Testing eight moments of three qubits

X, Y, Z are Pauli matrices. Does any state have these means?
  (a) ⟨X₂⟩ = −0.9, ⟨X₃⟩ = 0, ⟨Z₃⟩ = 0.3, ⟨X₁Z₂⟩ = 0.3, ⟨X₂Z₃⟩ = −0.4, ⟨X₁Y₂Y₃⟩ = 0.6, ⟨X₁Z₂X₃⟩ = −0.3, ⟨X₁Z₂Z₃⟩ = 0.1
  (b) ⟨X₂⟩ = 0.4, ⟨X₃⟩ = −0.4, ⟨Z₃⟩ = −0.4, ⟨X₁Z₂⟩ = −0.4, ⟨X₂Z₃⟩ = 0, ⟨X₁Y₂Y₃⟩ = −0.6, ⟨X₁Z₂X₃⟩ = 0, ⟨X₁Z₂Z₃⟩ = 0.2
  (c) ⟨X₂⟩ = −0.3, ⟨X₃⟩ = 0, ⟨Z₃⟩ = −0.1, ⟨X₁Z₂⟩ = 0.7, ⟨X₂Z₃⟩ = −0.4, ⟨X₁Y₂Y₃⟩ = 0.1, ⟨X₁Z₂X₃⟩ = −0.8, ⟨X₁Z₂Z₃⟩ = −0.4
  (d) ⟨X₂⟩ = 0.1, ⟨X₃⟩ = 0.5, ⟨Z₃⟩ = −0.8, ⟨X₁Z₂⟩ = −0.3, ⟨X₂Z₃⟩ = −0.1, ⟨X₁Y₂Y₃⟩ = 0.3, ⟨X₁Z₂X₃⟩ = −0.4, ⟨X₁Z₂Z₃⟩ = 0.7

(a) For A = x₁·Z₂ + x₂·iY₂ + x₃·X₁Z₃ + x₄·Z₂Z₃ + x₅·iX₁Y₃ with real x, every state has ⟨A†A⟩ = xᵀMx ≥ 0. Here Mᵢⱼ is the real part of ⟨Oᵢ†Oⱼ⟩, for the operators O in A:
  M₁₁ = 1; M₁₂ = ⟨X₂⟩; M₁₃ = ⟨X₁Z₂Z₃⟩; M₁₄ = ⟨Z₃⟩; M₁₅ = 0
  M₂₂ = 1; M₂₃ = 0; M₂₄ = ⟨X₂Z₃⟩; M₂₅ = ⟨X₁Y₂Y₃⟩
  M₃₃ = 1; M₃₄ = ⟨X₁Z₂⟩; M₃₅ = ⟨X₃⟩
  M₄₄ = 1; M₄₅ = ⟨X₁Z₂X₃⟩
  M₅₅ = 1
With the given numbers, M = [[1, −0.9, 0.1, 0.3, 0], [−0.9, 1, 0, −0.4, 0.6], [0.1, 0, 1, 0.3, 0], [0.3, −0.4, 0.3, 1, −0.3], [0, 0.6, 0, −0.3, 1]]. No principal 2 × 2 minor is negative. Completing squares,
  10xᵀMx = (1/10)(x₁ + 10x₃ + 3x₄)² + (1/10)(6x₂ − 3x₄ + 10x₅)² + (9/110)(11x₁ − 10x₂ + 3x₄)² + (1/90310)(28x₂ + 821x₄)² − (1470/821)x₂².

The squared forms are independent, so a negative coefficient makes xᵀMx negative for some x, and no state has these means. For example, A = 2Z₂ + 2iY₂ − iX₁Y₃ demands 9 + 8⟨X₂⟩ − 4⟨X₁Y₂Y₃⟩ ≥ 0, but 9 + 8·(−0.9) − 4·0.6 = −0.6.

(b) With the given numbers, M = [[1, 0.4, 0.2, −0.4, 0], [0.4, 1, 0, 0, −0.6], [0.2, 0, 1, −0.4, −0.4], [−0.4, 0, −0.4, 1, 0], [0, −0.6, −0.4, 0, 1]]. Completing squares,
  5xᵀMx = (1/5)(2x₁ + 5x₂ − 3x₅)² + (1/5)(−2x₁ − 2x₃ + 5x₄)² + (1/20)(3x₁ − 5x₃ + 8x₅)² + (1/1180)(59x₁ + 19x₃)² + (156/59)x₃².

No square has a negative coefficient, which proves nothing by itself. But the means are those of |↑↑↓⟩ + |↑↓↑⟩ + 2|↑↓↓⟩ + 2|↓↑↑⟩ − 3|↓↑↓⟩ + |↓↓↑⟩ (with Z = 1 on ↑), of squared norm 20.

(c) With the given numbers, M = [[1, −0.3, −0.4, −0.1, 0], [−0.3, 1, 0, −0.4, 0.1], [−0.4, 0, 1, 0.7, 0], [−0.1, −0.4, 0.7, 1, −0.8], [0, 0.1, 0, −0.8, 1]]. Completing squares,
  10xᵀMx = (1/10)(−4x₁ + 10x₃ + 7x₄)² + (1/10)(x₂ − 8x₄ + 10x₅)² + (3/70)(14x₁ − 5x₂ + 3x₄)² + (1/43260)(618x₂ − 179x₄)² − (2999/1236)x₄².

No state has these means: A = iY₂ − X₁Z₃ + 2Z₂Z₃ + iX₁Y₃ demands 7 + 4⟨X₂Z₃⟩ + 2⟨X₁Y₂Y₃⟩ − 4⟨X₁Z₂⟩ − 2⟨X₃⟩ + 4⟨X₁Z₂X₃⟩ ≥ 0, but 7 + 4·(−0.4) + 2·0.1 − 4·0.7 + 4·(−0.8) = −0.4.

(d) With the given numbers, M = [[1, 0.1, 0.7, −0.8, 0], [0.1, 1, 0, −0.1, 0.3], [0.7, 0, 1, −0.3, 0.5], [−0.8, −0.1, −0.3, 1, −0.4], [0, 0.3, 0.5, −0.4, 1]]. Completing squares,
  10xᵀMx = (1/10)(10x₁ + x₂ + 7x₃ − 8x₄)² + (1/10)(3x₂ + 5x₃ − 4x₄ + 10x₅)² + (1/50)(5x₂ + 23x₃ + 10x₄)² + (1/34)(17x₂ − 9x₃)² − (4404/425)x₃².

No state has these means: A = Z₂ − X₁Z₃ + Z₂Z₃ + iX₁Y₃ demands 4 − 2⟨X₁Z₂Z₃⟩ + 2⟨Z₃⟩ − 2⟨X₁Z₂⟩ − 2⟨X₃⟩ + 2⟨X₁Z₂X₃⟩ ≥ 0, but 4 − 2·0.7 + 2·(−0.8) − 2·(−0.3) − 2·0.5 + 2·(−0.4) = −0.2.